The magnetization curve of the spin-½ Heisenberg chain of bow ties

Each cell n ∈ ℤ has spins aₙ, bₙ, cₙ, dₙ and fₙ of length ½ (ħ = 1), and

H = H₀ − h Sᶻ_total, with H₀ = Σₙ [aₙ·cₙ + bₙ·cₙ + cₙ·dₙ + cₙ·fₙ + 2 (aₙ·bₙ + dₙ·fₙ) + 0.5 (dₙ·aₙ₊₁ + fₙ·bₙ₊₁)].

Bound M, the ground state's Sᶻ per cell, for h ≥ 0.

Bounds on energies, M and h are rounded outwards (lower ones down, upper ones up). Widths come from the printed bounds.

Let e(h) be the ground-state energy per cell. At h = 2, the translates of

K = a₂·c₂ + b₂·c₂ + c₁·d₁ + c₁·f₁ + 2 a₂·b₂ + 2 d₁·f₁ + 0.5 d₁·a₂ + 0.5 f₁·b₂ − 2 aᶻ₂ − 2 bᶻ₂ − cᶻ₁ − cᶻ₂ − 2 dᶻ₁ − 2 fᶻ₁

add up to H. The lowest sectors of K begin at −3.067 for total Sᶻ = 0 (20 states), −4.057904 for 1 (15), −3.75 for 2 (6) and −2.75 for 3 (1). So e(2) ≥ −4.0580.

Below, L ≤ e comes in the same way from clusters of up to eleven spins, with optimized weights. These are separate certificates, which are not printed, and L(2) = −4.05572 improves on the bound from K. A matrix-product state with ⟨H₀⟩ ≤ ε and magnetization m (both rounded safely) gives e ≤ U = ε − hm, rounded up. Reversing all spins shows that M ≥ 0 for h > 0. A ground state at h is a trial state at h′, so (h′ − h)M ≤ U(h) − L(h′), and the best h′ on each side gives the last column. A cluster certificate proves M = 2.5 for h > 3.001.

h | ε | m | U | L | proved M
0 | −3.06257 | 0.00006 | −3.06257 | −3.06317 | within ±0.48
0.25 | −3.05571 | 0.5 | −3.18071 | −3.18072 | 0.470 to 0.501
0.5 | −3.05571 | 0.5 | −3.30571 | −3.30572 | 0.49996 to 0.50001
0.75 | −3.05571 | 0.5 | −3.43071 | −3.43072 | 0.49998 to 0.50001
1 | −3.05571 | 0.5 | −3.55571 | −3.55572 | 0.49998 to 0.50001
1.25 | −3.05571 | 0.5 | −3.68071 | −3.68072 | 0.49999 to 0.50002
1.5 | −3.05571 | 0.5 | −3.80571 | −3.80572 | 0.49999 to 0.50002
1.75 | −3.05571 | 0.5 | −3.93071 | −3.93072 | 0.49999 to 0.50004
2 | −3.05571 | 0.5 | −4.05571 | −4.05572 | 0.49999 to 0.50052
2.25 | −3.05571 | 0.5 | −4.18071 | −4.18084 | 0.49 to 1.28
2.5 | −0.74999 | 1.5 | −4.49999 | −4.50001 | 1.27 to 1.51
2.75 | −0.74999 | 1.5 | −4.87499 | −4.87501 | 1.49992 to 1.50008
3 | −0.74999 | 1.5 | −5.24999 | −5.25001 | 1.49 to 2.5
3.25 | 2.25 | 2.5 | −5.875 | −5.875 | 2.5

The trial energy −3.05571 − 0.5h exceeds L(0.25) by at most 0.00001 and L(2) by at most 0.00001, so 0.5 − 0.00001/(h − 0.25) ≤ M ≤ 0.5 + 0.00001/(2 − h) in between. For 0.75 ≤ h ≤ 1.75, this keeps M within 0.49998 to 0.50004, where 1/2 is 1/5 of saturation. The trial state at h = 0.25 has, averaged over n, ⟨aᶻₙ⟩ = 0.0003, ⟨bᶻₙ⟩ = 0.0003, ⟨cᶻₙ⟩ = 0.499, ⟨dᶻₙ⟩ = 0.0003, ⟨fᶻₙ⟩ = 0.0003, ⟨aₙ·cₙ⟩ = −0.002, ⟨bₙ·cₙ⟩ = −0.002, ⟨cₙ·dₙ⟩ = −0.002, ⟨cₙ·fₙ⟩ = −0.002, ⟨aₙ·bₙ⟩ = −0.733, ⟨dₙ·fₙ⟩ = −0.733, ⟨dₙ·aₙ₊₁⟩ = −0.118 and ⟨fₙ·bₙ₊₁⟩ = −0.118.

The trial energy −0.74999 − 1.5h exceeds L(2.5) by at most 0.00002 and L(3) by at most 0.00002, so 1.5 − 0.00002/(h − 2.5) ≤ M ≤ 1.5 + 0.00002/(3 − h) in between. For 2.625 ≤ h ≤ 2.875, this keeps M within 1.49984 to 1.50016, where 3/2 is 3/5 of saturation. The trial state at h = 2.5 has, averaged over n, ⟨aᶻₙ⟩ = 0.250, ⟨bᶻₙ⟩ = 0.250, ⟨cᶻₙ⟩ = 0.500, ⟨dᶻₙ⟩ = 0.250, ⟨fᶻₙ⟩ = 0.250, ⟨aₙ·cₙ⟩ = 0.125, ⟨bₙ·cₙ⟩ = 0.125, ⟨cₙ·dₙ⟩ = 0.125, ⟨cₙ·fₙ⟩ = 0.125, ⟨aₙ·bₙ⟩ = −0.250, ⟨dₙ·fₙ⟩ = −0.250, ⟨dₙ·aₙ₊₁⟩ = −0.250 and ⟨fₙ·bₙ₊₁⟩ = −0.250.

At h = 1.25, the rows 0.25 and 2 give (−3.18072 + 3.68071)/1 ≤ M ≤ (−3.68071 + 4.05572)/0.75. That interval depends on the cluster (a run of sites in the order a₁, b₁, c₁, d₁, f₁, a₂, …) as follows.

best of up to three clusters of each length, by the sum of both L | L(0.25) | L(2) | M(1.25) | width, as a part of saturation | time
c₁…c₂ | −3.18085 | −4.058 | 0.4998 to 0.5031 | 0.13% | 0.04 s
b₁…c₂ | −3.18085 | −4.0579 | 0.4998 to 0.5030 | 0.13% | 0.1 s
a₁…c₂ | −3.18076 | −4.0563 | 0.49995 to 0.50079 | 0.034% | 0.3 s
c₁…a₃ | −3.18073 | −4.05602 | 0.49998 to 0.50042 | 0.018% | 0.5 s
c₁…b₃ | −3.18073 | −4.05586 | 0.49998 to 0.50020 | 0.0088% | 1 s
first table (up to 11 spins) | −3.18072 | −4.05572 | 0.49999 to 0.50002 | 0.0012% | 1 s

The rounded table can't prove an exactly flat plateau, but it limits how wide one can be. A state of magnetization M has ⟨H₀⟩ ≥ L + hM for every row of the first table. To be a ground state it must lie at or below every trial energy, which is possible only between the fields listed here for chosen values of M, and in any case not beyond the saturation bound 3.001.

M | ⟨H₀⟩ ≥ | lowest h | highest h
1/2 | −3.05572 | (−3.05572 + 3.06257)/(0.5 − 0.00006) ≥ 0.01 | (−0.74999 + 3.05572)/(1.5 − 0.5) ≤ 2.31
3/2 | −0.75001 | (−0.75001 + 3.05571)/(1.5 − 0.5) ≥ 2.30 | (2.25 + 0.75001)/(2.5 − 1.5) ≤ 3.01